The magnetization curve of the spin-½ Heisenberg AB₂ chain

Each cell n ∈ ℤ has spins aₙ, bₙ and cₙ of length ½ (ħ = 1), and

H = H₀ − h Sᶻ_total, with H₀ = Σₙ [aₙ·bₙ + aₙ·cₙ + bₙ·aₙ₊₁ + cₙ·aₙ₊₁].

Bound M, the ground state's Sᶻ per cell, for h ≥ 0.

Bounds on energies, M and h are rounded outwards (lower ones down, upper ones up). Widths come from the printed bounds.

Let e(h) be the ground-state energy per cell. At h = 1.75, the translates of

K = a₁·b₁ + a₁·c₁ + b₁·a₂ + c₁·a₂ − 0.875 aᶻ₁ − 0.875 aᶻ₂ − 1.75 bᶻ₁ − 1.75 cᶻ₁

add up to H. The sectors of K begin at 3.625 for total Sᶻ = −2 (1 state), 0.221 for −1 (4), −2.389 for 0 (6), −(21 + √305)/16 ≈ −2.40402 for 1 (4) and −1.625 for 2 (1). So e(1.75) ≥ −2.405.

Below, L ≤ e comes in the same way from clusters of up to ten spins, with the best added operator that cancels between translates. These are separate certificates, which are not printed, and L(1.75) = −2.3315 improves on the bound from K. A matrix-product state with ⟨H₀⟩ ≤ ε and magnetization m (both rounded safely) gives e ≤ U = ε − hm, rounded up. Reversing all spins shows that M ≥ 0 for h > 0. A ground state at h is a trial state at h′, so (h′ − h)M ≤ U(h) − L(h′), and the best h′ on each side gives the last column. A cluster certificate proves M = 1.5 for h > 3.001.

h | ε | m | U | L | proved M
0 | −1.454 | 0.5 | −1.454 | −1.4575 | within ±0.51
0.25 | −1.454 | 0.5 | −1.579 | −1.5814 | 0.486 to 0.502
0.5 | −1.454 | 0.5 | −1.704 | −1.7063 | 0.4930 to 0.5020
0.75 | −1.454 | 0.5 | −1.829 | −1.8313 | 0.4953 to 0.5025
1 | −1.454 | 0.5 | −1.954 | −1.9563 | 0.4968 to 0.5034
1.25 | −1.454 | 0.5 | −2.079 | −2.0814 | 0.4976 to 0.5050
1.5 | −1.454 | 0.5 | −2.204 | −2.2064 | 0.498 to 0.510
1.75 | −1.454 | 0.5 | −2.329 | −2.3315 | 0.49 to 0.74
2 | −1.0142 | 0.7388 | −2.4918 | −2.512 | 0.64 to 0.88
2.25 | −0.7524 | 0.8622 | −2.6923 | −2.711 | 0.72 to 1.02
2.5 | −0.4617 | 0.9845 | −2.9229 | −2.945 | 0.84 to 1.11
2.75 | −0.0704 | 1.1332 | −3.1867 | −3.198 | 0.96 to 1.26
3 | 1.00001 | 1.5 | −3.49999 | −3.50001 | 1.20 to 1.5
3.25 | 1 | 1.5 | −3.875 | −3.875 | 1.5

The trial energy −1.454 − 0.5h exceeds L(0) by at most 0.0035 and L(1.75) by at most 0.0025, so 0.5 − 0.0035/h ≤ M ≤ 0.5 + 0.0025/(1.75 − h) in between. For 0.4375 ≤ h ≤ 1.3125, this keeps M within 0.492 to 0.506, where 1/2 is 1/3 of saturation. The trial state at h = 0 has, averaged over n, ⟨aᶻₙ⟩ = −0.292, ⟨bᶻₙ⟩ = 0.396, ⟨cᶻₙ⟩ = 0.396, ⟨aₙ·bₙ⟩ = −0.363, ⟨aₙ·cₙ⟩ = −0.363, ⟨bₙ·aₙ₊₁⟩ = −0.363 and ⟨cₙ·aₙ₊₁⟩ = −0.363.

At h = 1, the rows 0.25 and 1.75 give (−1.5814 + 1.954)/0.75 ≤ M ≤ (−1.954 + 2.3315)/0.75. That interval depends on the cluster (a run of sites in the order a₁, b₁, c₁, a₂, …) as follows.

best of up to three clusters of each length, by the sum of both L | L(0.25) | L(1.75) | M(1) | width, as a part of saturation | time
a₁…a₂ | −2.011 | −2.405 | 0 to 0.61 | 41% | 0.08 s
a₁…b₂ | −1.846 | −2.392 | 0.14 to 0.59 | 30% | 0.1 s
a₁…c₂ | −1.62501 | −2.377 | 0.43 to 0.57 | 9.3% | 0.2 s
a₁…a₃ | −1.604 | −2.355 | 0.466 to 0.535 | 4.6% | 0.2 s
a₁…b₃ | −1.595 | −2.344 | 0.478 to 0.520 | 2.8% | 0.6 s
a₁…c₃ | −1.5876 | −2.3376 | 0.488 to 0.512 | 1.6% | 1 s
first table (up to 10 spins) | −1.5814 | −2.3315 | 0.4968 to 0.5034 | 0.44% | 14 s

The rounded table can't prove an exactly flat plateau, but it limits how wide one can be. A state of magnetization M has ⟨H₀⟩ ≥ L + hM for every row of the first table. To be a ground state it must lie at or below every trial energy, which is possible only between the fields listed here for chosen values of M.

M | ⟨H₀⟩ ≥ | lowest h | highest h
0 | −1.4575 | 0 | (−1.454 + 1.4575)/0.5 ≤ 0.01
1/2 | −1.4563 | 0 | (−1.0142 + 1.4563)/(0.7388 − 0.5) ≤ 1.86
1 | −0.445 | (−0.445 + 0.7524)/(1 − 0.8622) ≥ 2.23 | (−0.0704 + 0.445)/(1.1332 − 1) ≤ 2.82